Weighted cluster bounds for the t–J model on the square lattice of staggered dimers at n = 7/8

Spin-½ electrons move on an infinite two-dimensional lattice with sites A and B in each cell, and the operators c are projected so that no site is doubly occupied. Each cell's bonds, with the far end's cell offset in brackets, are of three types:
  α (dimers): A–B, with t = 1, J = 0.4
  β (between dimers): B–A(1,0), B–A(0,1), with t = 0.7, J = 0.2
  γ (between dimers): B–A(1,1), with t = 0.7, J = 0.2
Each site has four bonds.

  H = Σ_bonds [−t T_ij + J(S_i·S_j − (1/4) n_i n_j)],

with T_ij = Σ_σ (c†_iσ c_jσ + h.c.), n_i = n_i↑ + n_i↓ and S_i the spin at i. There are n = 7/8 electrons per site, or 7/4 per cell, and e is the ground-state energy per site. How well do clusters of 2 to 10 sites bound e from below?

Bounds are rounded outwards (lower ones down, upper ones up). Unless stated otherwise, gaps and percentages come from the printed numbers.

Single bonds. Sharing each site's terms equally among its bonds writes H − μ Σ n_i, with μ = 2, as a sum of two-site operators h.
  α, 1 per cell: h = −T_12 + 0.4 S_1·S_2 − 0.1 n_1 n_2 − 0.5(n_1 + n_2). With N = 0 to 2 electrons the lowest levels are 0, −1.5 and −1.4.
  β, 2 per cell: h = −0.7 T_12 + 0.2 S_1·S_2 − 0.05 n_1 n_2 − 0.5(n_1 + n_2). The levels are 0, −1.2 and −1.2.
  γ, 1 per cell: the same h as β.
A cell has ⟨Σ n_i⟩ = 1.75, so e ≥ [−1.5 + 2 × (−1.2) − 1.2 + 2 × 1.75]/2 = −0.8000.

Upper bounds come from trial states. Uncorrelated sites, filled at random, have energy −49/512. A Fermi sea with one fixed spin direction on each site in a tripled cell (a net spin of 0.10 per site, densities that differ by up to 0.40 on equivalent sites) gives e ≤ −0.3696. Separate strips holding 7/8 of the bonds, in matrix-product states of bond dimension 120, give e ≤ −0.4652. A gap is the distance from a lower bound to −0.4652, relative to the energy −49/512 + 0.4652 ≈ 0.3695 gained over the uncorrelated sites.

Anderson's clusters. Averaging a ground state over the lattice's symmetries keeps its energy and gives equivalent terms equal means. All sites are equivalent. So if a cluster operator h has the same total coefficient, for each type of term, as one cell of H − μ Σ n_i, then 2e − 1.75μ = ⟨h⟩, which is at least the lowest level λ of h over all sectors of particle number and Sᶻ. Each bound has its own best μ, and a cluster's means refer to a mixture of the lowest states of h with the right density. Several clusters (I, II, …) may share h, and then their λ add. In equal sharing, each of them counts once for every symmetric copy that it has per cell. The table gives the lower bound on e when each total is shared equally, and when the shares are optimized. Sites are named by position, so B10 is site B of cell (1,0).
row | sites | shape | bonds | largest sector | equal weights | optimized | gap | seconds
(a) | A00 B00 A01; A00 B00 A11 | path; path | 1α 1β; 1α 1γ | 6 | −0.7183 | −0.6890 | 61% | <0.1
(b) | B00 A01 B01 A11 | 4-ring | 1α 2β 1γ | 12 | −0.6053 | −0.6039 | 38% | <0.1
(c) | A00 B00 A01 A11 | star | 1α 1β 1γ | 12 | −0.6912 | −0.6296 | 44% | <0.1
(d) | A00 B00 A01 B01 A11 | 4-ring, one dangling site | 2α 2β 1γ | 30 | −0.6080 | −0.5785 | 31% | <0.1
(e) | A00 B00 A01 A10 A11 | star | 1α 2β 1γ | 30 | −0.6726 | −0.6048 | 38% | <0.1
(f) | B00 A01 B01 A10 B10 A11 | two 4-rings | 2α 4β 1γ | 90 | −0.6193 | −0.5907 | 34% | <0.1
(g) | A00 B00 A01 B01 A10 A11 | 4-ring, two dangling sites | 2α 3β 1γ | 90 | −0.6345 | −0.5711 | 29% | 0.1
(h) | A00 B00 A01 B01 A10 B10 A11 | two 4-rings, one dangling site | 3α 4β 1γ | 210 | −0.6469 | −0.5569 | 25% | 0.2
(i) | B00 A01 B01 A02 B02 A11 B11 A12 | three 4-rings | 3α 5β 2γ | 560 | −0.5757 | −0.5513 | 23% | 0.9
(j) | A00 B00 A01 B01 A10 B10 A11 B11 | two 4-rings, two dangling sites | 4α 4β 1γ | 560 | −0.6689 | −0.5496 | 23% | 0.3
(k) | B00 A01 B01 A10 B10 A11 B11 A12 A21 | four 4-rings | 3α 6β 3γ | 1680 | −0.5625 | −0.5450 | 22% | 1
(l) | A00 B00 A01 B01 A10 B10 A11 B11 A12 | three 4-rings, one dangling site | 4α 5β 2γ | 1680 | −0.5869 | −0.5415 | 21% | 3
(m) | A00 B00 A01 B01 A10 B10 A11 B11 A12 A21 | four 4-rings, one dangling site | 4α 6β 3γ | 4200 | −0.5584 | −0.5327 | 18% | 5
(n) | A00 B00 A01 B01 A02 A10 B10 A11 B11 A12 | three 4-rings, two dangling sites | 4α 6β 2γ | 4200 | −0.5946 | −0.5398 | 20% | 18
With equal weights (d), (e), (f), (g), (h), (j), (l) and (n) each lose to some smaller cluster. Optimized, (h) with 7 sites beats every equal-weight row. At equal size, optimized (g) beats (f), (j) beats (i) and (l) beats (k) despite having fewer bonds.

Number the sites as listed, from 1. Row (a) has bonds α 12, β 23 in I and α 12, γ 23 in II. Its optimized weights, at μ = 2.45, round to
  h on I = −0.59 T_12 − 1.4 T_23 + 0.27 S_1·S_2 + 0.4 S_2·S_3 − 0.13 n_1 n_2 − 0.1 n_2 n_3 − 0.41 n_1 − 1.41 n_2 − 1.16 n_3.
  h on II = −0.41 T_12 − 0.7 T_23 + 0.13 S_1·S_2 + 0.2 S_2·S_3 + 0.03 n_1 n_2 − 0.05 n_2 n_3 − 0.42 n_1 − 0.92 n_2 − 0.58 n_3.
With 0, 1, 2, … electrons the lowest levels are about 0.00, −2.77, −3.558, −3.554 on I; 0.00, −1.56, −2.109, −2.110 on II. The proved minima give e ≥ [−3.5576 − 2.1104 + 2.45 × 1.75]/2 ≥ −0.6903. A separate certificate, not shown, has less rounded coefficients, and its own minima over all particle numbers give −0.6890.

Row (d) has bonds α 12 34, β 23 45, γ 25. Its optimized weights, at μ = 1.85, round to
  h = −0.28 T_12 − 0.72 T_34 − 0.75 T_23 − 0.65 T_45 − 0.7 T_25 + 0.16 S_1·S_2 + 0.24 S_3·S_4 + 0.21 S_2·S_3 + 0.19 S_4·S_5 + 0.2 S_2·S_5 − 0.07 n_1 n_2 − 0.03 n_3 n_4 − 0.1 n_2 n_3 − 0.05 n_2 n_5 − 0.1 n_1 − 1.01 n_2 − 0.81 n_3 − 0.92 n_4 − 0.86 n_5.
The levels are about 0.00, −2.33, −3.93, −4.26, −4.396, −4.395. The proved minimum gives e ≥ [−4.3963 + 1.85 × 1.75]/2 = −0.5794. A separate certificate with less rounded coefficients gives −0.5785.

Row (g) has bonds α 12 34, β 23 25 46, γ 26. Its optimized weights, at μ = 1.92, round to
  h = −0.27 T_12 − 0.73 T_34 − 0.63 T_23 − 0.24 T_25 − 0.53 T_46 − 0.7 T_26 + 0.21 S_1·S_2 + 0.19 S_3·S_4 + 0.17 S_2·S_3 + 0.11 S_2·S_5 + 0.12 S_4·S_6 + 0.2 S_2·S_6 − 0.15 n_1 n_2 + 0.05 n_3 n_4 − 0.33 n_2 n_3 + 0.25 n_2 n_5 − 0.02 n_4 n_6 − 0.05 n_2 n_6 + 0.06 n_1 − 1.08 n_2 − 0.68 n_3 − 0.95 n_4 − 0.39 n_5 − 0.8 n_6.
The levels are about 0.00, −2.21, −3.79, −4.24, −4.44, −4.503, −4.502. The proved minimum gives e ≥ [−4.5030 + 1.92 × 1.75]/2 = −0.5715. A separate certificate with less rounded coefficients gives −0.5711.

Row (k) has bonds α 23 45 67, β 12 14 36 56 78 79, γ 16 38 59. In its certificate, at μ = 1.5, h is the sum over rows of the coefficient times the average of the operators.
operators | equal share | mean at equal shares (uncertified) | optimized coefficient, rounded
T_ij on α bonds, total −1:
  T_23, T_45 | 2/3 | 0.19 | −0.48
  T_67 | 1/3 | 0.33 | −0.52
T_ij on β bonds, total −1.4:
  T_12, T_14 | 1/3 | 0.19 | −0.29
  T_36, T_56 | 1/3 | 0.15 | −0.81
  T_78, T_79 | 1/3 | 0.27 | −0.3
T_ij on γ bonds, total −0.7:
  T_16 | 1/3 | 0.23 | −0.4
  T_38, T_59 | 2/3 | 0.20 | −0.3
S_i·S_j on α bonds, total 0.4:
  S_2·S_3, S_4·S_5 | 2/3 | −0.48 | 0.09
  S_6·S_7 | 1/3 | −0.24 | 0.31
n_i n_j on α bonds, total −0.1:
  n_2 n_3, n_4 n_5 | 2/3 | 0.79 | −0.04
  n_6 n_7 | 1/3 | 0.64 | −0.06
S_i·S_j on β bonds, total 0.4:
  S_1·S_2, S_1·S_4 | 1/3 | −0.14 | 0.06
  S_3·S_6, S_5·S_6 | 1/3 | −0.11 | 0.29
  S_7·S_8, S_7·S_9 | 1/3 | −0.15 | 0.05
n_i n_j on β bonds, total −0.1:
  n_1 n_2, n_1 n_4 | 1/3 | 0.78 | 0.14
  n_3 n_6, n_5 n_6 | 1/3 | 0.73 | −0.14
  n_7 n_8, n_7 n_9 | 1/3 | 0.69 | −0.1
S_i·S_j on γ bonds, total 0.2:
  S_1·S_6 | 1/3 | −0.36 | 0.19
  S_3·S_8, S_5·S_9 | 2/3 | −0.24 | 0.01
n_i n_j on γ bonds, total −0.05:
  n_1 n_6 | 1/3 | 0.71 | −0.11
  n_3 n_8, n_5 n_9 | 2/3 | 0.78 | 0.06
n_i, total −3:
  n_1 | 1/9 | 0.87 | −0.41
  n_2, n_4 | 2/9 | 0.90 | −0.52
  n_3, n_5 | 2/9 | 0.89 | −0.82
  n_6 | 1/9 | 0.84 | −0.71
  n_7 | 1/9 | 0.80 | −0.29
  n_8, n_9 | 2/9 | 0.89 | −0.25
The levels are about 0.00, −1.47, −2.35, −2.89, −3.29, −3.55, −3.694, −3.716, −3.715, −3.64. The proved minimum gives e ≥ [−3.7160 + 1.5 × 1.75]/2 = −0.5455. A separate certificate with less rounded coefficients gives −0.5450. Equal weights let ⟨S_6·S_7⟩ exceed ⟨S_2·S_3⟩ by 0.24, and the optimum brings both to about −0.38.

Reweighting (k) gains 0.0175, or 18% of its gap at equal weights. By the unrounded bounds of separate runs, reweighting only S_i·S_j gives 31% of that gain, only n_i gives 16%, only T_ij gives 14% and only n_i n_j gives 9%. Reweighting all but S_i·S_j gives 77%, all but n_i gives 90%, all but T_ij gives 44% and all but n_i n_j gives over 99%.

The gap 0.0798 of (k) splits among the terms of H by the difference of their uncertified means:
term | coefficient per site | mean in the bound | in the best trial state | part of the gap
T_ij on α bonds | −0.5 | 0.2287 | 0.2078 | 0.0105
T_ij on β bonds | −0.7 | 0.1872 | 0.1488 | 0.0269
T_ij on γ bonds | −0.35 | 0.2169 | 0.1549 | 0.0217
S_i·S_j on α bonds | 0.2 | −0.3777 | −0.4405 | −0.0126
S_i·S_j on β bonds | 0.2 | −0.1220 | −0.0446 | 0.0155
S_i·S_j on γ bonds | 0.1 | −0.2974 | −0.1122 | 0.0185
Three smaller terms, not listed, make up −0.0008. These approximate parts add up to 0.0797.

Result: −0.5327 ≤ e ≤ −0.4652, a gap of 18%. The lower bound comes from row (m), by a separate certificate that is not shown. The best mean-field energy found, −0.3696, is too high by 0.0956 to 0.1631.